Ground state of a quantum tree with one Dirichlet end

The wires are BC, EF, EH of length 1; AD, BE of length 2; AB, EG, AO of length 3. On each, the Hamiltonian is −d²/dx². At an end marked O, ψ = 0. At the vertices A to H, ψ is continuous and its outgoing slopes add up to zero. Bound the lowest level λ₁.

Bounds are rounded outwards (lower ones down, upper ones up), and the tabulated energies are rounded up. Gaps come from the printed bounds.

The total length is 16, and cutting AB, AD, BC, BE, EF, EG, EH or AO would isolate a part from O, so rearrangement onto an interval with one free end gives λ₁ ≥ π²/1024 ≥ 0.00963.

The torsion function w solves −w″ = 1. Its vertex values, named after the vertices, obey Σ(own − neighbour's)/ℓ = Σℓ/2, summed over a vertex's wires, of lengths ℓ:

7A − 2B − 3D = 24
−2A + 11B − 6C − 3E = 18
−2B + 2C = 1
−A + D = 2
−3B + 17E − 6F − 2G − 6H = 21
−2E + 2F = 1
−2E + 2G = 9
−2E + 2H = 1

So (A, B, C, D, E, F, G, H) = (87, 144, 145, 91, 168, 169, 177, 169)/2.

wire | ℓ | w, with x from the first end | maximum | ∫w | ∫w²
AB | 3 | 87/2 + 11x − x²/2 | 72 at B | 351/2 | 10470.2
AD | 2 | 87/2 + 2x − x²/2 | 91/2 at D | 269/3 | 4020.8
BC | 1 | 72 + x − x²/2 | 145/2 at C | 217/3 | 5232.1
BE | 2 | 72 + 7x − x²/2 | 84 at E | 470/3 | 12296.3
EF | 1 | 84 + x − x²/2 | 169/2 at F | 253/3 | 7112.1
EG | 3 | 84 + 3x − x²/2 | 177/2 at G | 261 | 22712.4
EH | 1 | 84 + x − x²/2 | 169/2 at H | 253/3 | 7112.1
AO | 3 | 87/2 − 13x − x²/2 | 87/2 at A | 135/2 | 1992.2

For a positive function, the least value of −w″/w is a lower bound (Barta), so λ₁ ≥ 1/max w ≥ 0.01129. As a trial state, w gives λ₁ ≤ ∫w/∫w² ≈ 991.3/70948, at most 0.01398.

A bound on λ₂ comes from the trace of the Green function. Between vertices it is the inverse R of the conductance matrix, and R has the lower triangle

A: 3
B: 3 6
C: 3 6 7
D: 3 3 3 5
E: 3 6 6 3 8
F: 3 6 6 3 8 9
G: 3 6 6 3 8 8 11
H: 3 6 6 3 8 8 8 9

Setting ψ = 0 at all vertices lowers no level, and reduces Σ1/λₙ by T = Σℓ(Rᵤᵤ + Rᵤᵥ + Rᵥᵥ)/3 = (36 + 22 + 19 + 40 + 25 + 81 + 25 + 9)/3 = 257/3. It leaves the lowest levels π²/9 and π²/9. So 1/λ₁ ≤ T + 9/π², or λ₁ ≥ 0.01155, and 1/λ₂ ≤ T + 18/π² − 1/0.01398, or λ₂ ≥ 0.0626.

With more digits, the energy of w is 991.333/70948.1 ≈ 0.013973, and its variance is 16/70948.1 − 0.013973² ≈ 3.03×10⁻⁵. Temple's bound is 0.013973 − 3.03×10⁻⁵/(0.0626 − 0.013973), so λ₁ ≥ 0.01334, above Barta's 0.01129. Each further step solves −v″ = w and replaces w by v. The table gives its energy and variance, and Temple's bound both with λ₂ ≥ 0.0626 and with λ₂ ≥ 0.117, which an exact count of levels proves.

step | upper | variance | lower, with 0.0626 | with 0.117 | smaller gap/upper | time so far
1 | 0.013973 | 3.03×10⁻⁵ | 0.01334 | 0.01367 | 2.2% | <1 ms
2 | 0.0138100 | 2.2×10⁻⁷ | 0.0138054 | 0.0138078 | 0.016% | 1 ms
3 | 0.013807893 | 3.0×10⁻⁹ | 0.013807831 | 0.013807863 | 0.00022% | 2 ms